Testing ten moments of four fermion modes

The c are fermion operators, and n = c†c. Does any state have these means?
  (a) ⟨n₁⟩ = 0.55, ⟨n₂⟩ = 0.3, ⟨n₃⟩ = 0.7, ⟨n₁n₃⟩ = 0.45, ⟨n₁n₄⟩ = 0.05, ⟨n₃n₄⟩ = 0.2, ⟨c†₁c₃⟩ = 0.15, ⟨n₂c†₁c₄⟩ = −0.1, ⟨n₂c†₃c₄⟩ = −0.1, ⟨n₄c†₁c₃⟩ = 0.1
  (b) ⟨n₁⟩ = 0.72, ⟨n₂⟩ = 0.82, ⟨n₃⟩ = 0.78, ⟨n₁n₃⟩ = 0.26, ⟨n₁n₄⟩ = 0.06, ⟨n₃n₄⟩ = 0.16, ⟨c†₁c₃⟩ = 0.14, ⟨n₂c†₁c₄⟩ = 0, ⟨n₂c†₃c₄⟩ = −0.14, ⟨n₄c†₁c₃⟩ = −0.46
  (c) ⟨n₁⟩ = 0.1, ⟨n₂⟩ = 0.5, ⟨n₃⟩ = 0.8, ⟨n₁n₃⟩ = 0, ⟨n₁n₄⟩ = 0.1, ⟨n₃n₄⟩ = 0.4, ⟨c†₁c₃⟩ = 0.2, ⟨n₂c†₁c₄⟩ = 0, ⟨n₂c†₃c₄⟩ = −0.2, ⟨n₄c†₁c₃⟩ = 0.2
  (d) ⟨n₁⟩ = 0.2, ⟨n₂⟩ = 0.35, ⟨n₃⟩ = 0.15, ⟨n₁n₃⟩ = 0.05, ⟨n₁n₄⟩ = 0.05, ⟨n₃n₄⟩ = 0.05, ⟨c†₁c₃⟩ = −0.15, ⟨n₂c†₁c₄⟩ = 0.2, ⟨n₂c†₃c₄⟩ = 0, ⟨n₄c†₁c₃⟩ = −0.05

(a) For A = x₁·c†₁c₄c₃ + x₂·n₂c₃ + x₃·c†₃c₄c₁ + x₄·n₃c₄ with real x, every state has ⟨A†A + AA†⟩ = xᵀMx ≥ 0 (the T2 condition). Here Mᵢⱼ is the real part of ⟨Oᵢ†Oⱼ + OⱼOᵢ†⟩, for the operators O in A. The given means are real, so the adjoint of each operator has the same mean:
  M₁₁ = ⟨n₁⟩ − ⟨n₁n₃⟩ − ⟨n₁n₄⟩ + ⟨n₃n₄⟩; M₁₂ = ⟨n₂c†₁c₄⟩; M₁₃ = 0; M₁₄ = −⟨c†₁c₃⟩ + ⟨n₄c†₁c₃⟩
  M₂₂ = ⟨n₂⟩; M₂₃ = 0; M₂₄ = −⟨n₂c†₃c₄⟩
  M₃₃ = ⟨n₃⟩ − ⟨n₁n₃⟩ + ⟨n₁n₄⟩ − ⟨n₃n₄⟩; M₃₄ = −⟨n₄c†₁c₃⟩
  M₄₄ = ⟨n₃⟩
With the given numbers, M = [[0.25, −0.1, 0, −0.05], [−0.1, 0.3, 0, 0.1], [0, 0, 0.1, −0.1], [−0.05, 0.1, −0.1, 0.7]]. No principal 2 × 2 minor is negative. Completing squares,
  20xᵀMx = 2(x₃ − x₄)² + (2/3)(−x₁ + 3x₂ + x₄)² + (1/39)(13x₁ − x₄)² + (147/13)x₄².

No square has a negative coefficient, which proves nothing by itself. But the means are those of |1100⟩ + 3|1010⟩ − |1001⟩ − |0110⟩ + 2|0101⟩ − 2|0011⟩ (created in the order of the modes), of squared norm 20.

(b) With the given numbers, M = [[0.56, 0, 0, −0.6], [0, 0.82, 0, 0.14], [0, 0, 0.42, 0.46], [−0.6, 0.14, 0.46, 0.78]]. Completing squares,
  50xᵀMx = (1/7)(14x₁ − 15x₄)² + (1/21)(21x₃ + 23x₄)² + (1/41)(41x₂ + 7x₄)² − (2402/123)x₄².

The squared forms are independent, so a negative coefficient makes xᵀMx negative for some x, and no state has these means. For example, A = n₃c₄ + c†₁c₄c₃ − c†₃c₄c₁ demands ⟨n₁⟩ + 2⟨n₃⟩ − 2⟨c†₁c₃⟩ − 2⟨n₁n₃⟩ + 4⟨n₄c†₁c₃⟩ ≥ 0, but 0.72 + 2·0.78 − 2·0.14 − 2·0.26 + 4·(−0.46) = −0.36.

(c) With the given numbers, M = [[0.4, 0, 0, 0], [0, 0.5, 0, 0.2], [0, 0, 0.5, −0.2], [0, 0.2, −0.2, 0.8]]. Completing squares,
  10xᵀMx = 4x₁² + (1/5)(5x₂ + 2x₄)² + (1/5)(5x₃ − 2x₄)² + (32/5)x₄².

The means pass, and are those of |1001⟩ − 2|0110⟩ + |0101⟩ + 2|0011⟩, of squared norm 10.

(d) With the given numbers, M = [[0.15, 0.2, 0, 0.1], [0.2, 0.35, 0, 0], [0, 0, 0.1, 0.05], [0.1, 0, 0.05, 0.15]]. Completing squares,
  20xᵀMx = (1/2)(2x₃ + x₄)² + (1/10)(4x₁ + 5x₄)² + (1/35)(7x₁ + 20x₂)² − (31/7)x₂².

No state has these means: A = −n₂c₃ − n₃c₄ + 2c†₁c₄c₃ demands 4⟨n₁⟩ + ⟨n₂⟩ + ⟨n₃⟩ + 4⟨c†₁c₃⟩ − 4⟨n₁n₃⟩ − 4⟨n₁n₄⟩ + 4⟨n₃n₄⟩ − 4⟨n₂c†₁c₄⟩ − 2⟨n₂c†₃c₄⟩ − 4⟨n₄c†₁c₃⟩ ≥ 0, but 4·0.2 + 0.35 + 0.15 + 4·(−0.15) − 4·0.05 − 4·0.05 + 4·0.05 − 4·0.2 − 4·(−0.05) = −0.1.